Quantum Max Cut on a graph with 8 vertices and 12 edges

On 8 qubits, hᵢⱼ = (1 − SWAPᵢⱼ)/2 projects on a singlet. Bound the top eigenvalue λ of Σ hᵢⱼ over the 12 edges 1–2, 1–3, 2–3, 2–5, 3–4, 3–6, 4–5, 4–7, 5–6, 6–7, 6–8, 7–8.

Bounds are rounded outwards (lower ones down, upper ones up). Percentages come from the printed bounds, and the share of λ that the matching achieves is rounded down.

Any state's score bounds λ from below. A maximum cut, {1,3,5,7,8} | {2,4,6}, misses 1–3, 7–8, and scores 10/2 as a product state. Singlets on the matching 1–3, 2–5, 4–7, 6–8 leave 1/4 on the other edges, and score 4 + 8/4 = 6.

From above, a star of d edges has Σh ≤ (d+1)/2, so the positive parts of 2⟨h⟩ − 1 form a fractional matching. Its dual, yᵢ + yⱼ ≥ 1 with y = 1/2 on every vertex, gives λ ≤ (12 + 4)/2 = 8.

Squares of Hermitian operators are nonnegative, and expand by h² = h and {hᵢⱼ, hᵢₖ} = (hᵢⱼ + hᵢₖ − hⱼₖ)/2. Images are under (1 8)(2 7)(3 6)(4 5).
  (7 − 4h₁₂ − 2h₂₃ − 5h₂₅)² = 49 − 26h₁₂ − 15h₂₃ − 30h₂₅ − 4h₁₃ − 10h₁₅ − 5h₃₅, weight 8, 2 images
  (9 − 2h₁₃ − h₂₃ − 4h₃₄ − 6h₃₆)² = 81 − 21h₁₃ − 11h₂₃ − 38h₃₄ − 51h₃₆ − h₁₂ − 4h₁₄ − 6h₁₆ − 2h₂₄ − 3h₂₆ − 12h₄₆, weight 9, 2 images
  (8 − 5h₂₅ − 3h₄₅ − 4h₅₆)² = 64 − 37.5h₂₅ − 25.5h₄₅ − 32h₅₆ − 7.5h₂₄ − 10h₂₆ − 6h₄₆, weight 18, 2 images
  (3 − 2(h₁₂ + h₁₃ + h₂₃))² = 9 − 6(h₁₂ + h₁₃ + h₂₃), weight 117, 2 images
The weighted sum is ≥ 0, with constant 2×8×49 + 2×9×81 + 2×18×64 + 2×117×9 = 6652. Dropping non-edges, each coefficient of −h should reach 919:
  1–2, 7–8: 8×26 + 9×1 + 117×6 = 919
  1–3, 6–8: 8×4 + 9×21 + 117×6 = 923
  2–3, 6–7: 8×15 + 9×11 + 117×6 = 921
  2–5, 4–7: 8×30 + 18×37.5 = 915, short by 4 each
  3–4, 5–6: 9×38 + 18×32 = 918, short by 1 each
  3–6: 2×9×51 = 918, short by 1
  4–5: 2×18×25.5 = 918, short by 1
Since h ≤ 1, λ ≤ (6652 + 12)/919 < 7.2514.

Diagonalization certifies 6.72881 ≤ λ ≤ 6.72882. Measured from the lower end, the stars are 19% off and these squares 7.8%. At level k of a hierarchy, a semidefinite program finds the best sum of squares of degree-k polynomials in Paulis or swaps:
  Pauli level 1 (16 moments): λ ≤ 9.4953, 41% off
  swap level 1 (130 moments): λ ≤ 6.7994, 1.0% off
  Pauli level 2 (130 moments): λ ≤ 6.7396, 0.16% off
  swap level 1 plus products of two edges (304 moments, 0.3 s): λ ≤ 6.72882, <0.001% off

Uncertified ⟨h⟩ at swap level 1 (in brackets, the top eigenstate), for one edge of each symmetry class: 0.66 (0.81) on 1–2, 0.29 (0.15) on 1–3, 0.49 (0.47) on 2–3, 0.66 (0.55) on 2–5, 0.65 (0.67) on 3–4, 0.70 (0.76) on 3–6, 0.61 (0.68) on 4–5. The relaxation puts 4.033 on the 10 pairs within {2…6}, where a total spin ≥ 1/2 allows (5 − 1)(5 + 3)/8 = 4. That constraint with its symmetry images gives 6.7952, closing 6% of the gap.

Total spin 4 scores 0. For each lower total spin S, the top eigenvalue, and its bound from swap level 1 with ⟨hS²⟩ = S(S+1)⟨h⟩ imposed:
  S = 3, irrep [7,1], dimension 8 − 1 = 7: x/2 ≈ 3.125, where x³ − 10x² + 26x − 16 = 0; bound 3.125
  S = 2, irrep [6,2], dimension 28 − 8 = 20: 5.241; bound 5.302
  S = 1, irrep [5,3], dimension 56 − 28 = 28: 6.560; bound 6.614
  S = 0, irrep [4,4], dimension 70 − 56 = 14: 6.729; bound 6.755
Only S = 0 has a bound reaching λ.

By the printed squares alone, the matching achieves 6/7.2514 ≥ 82.7% of λ.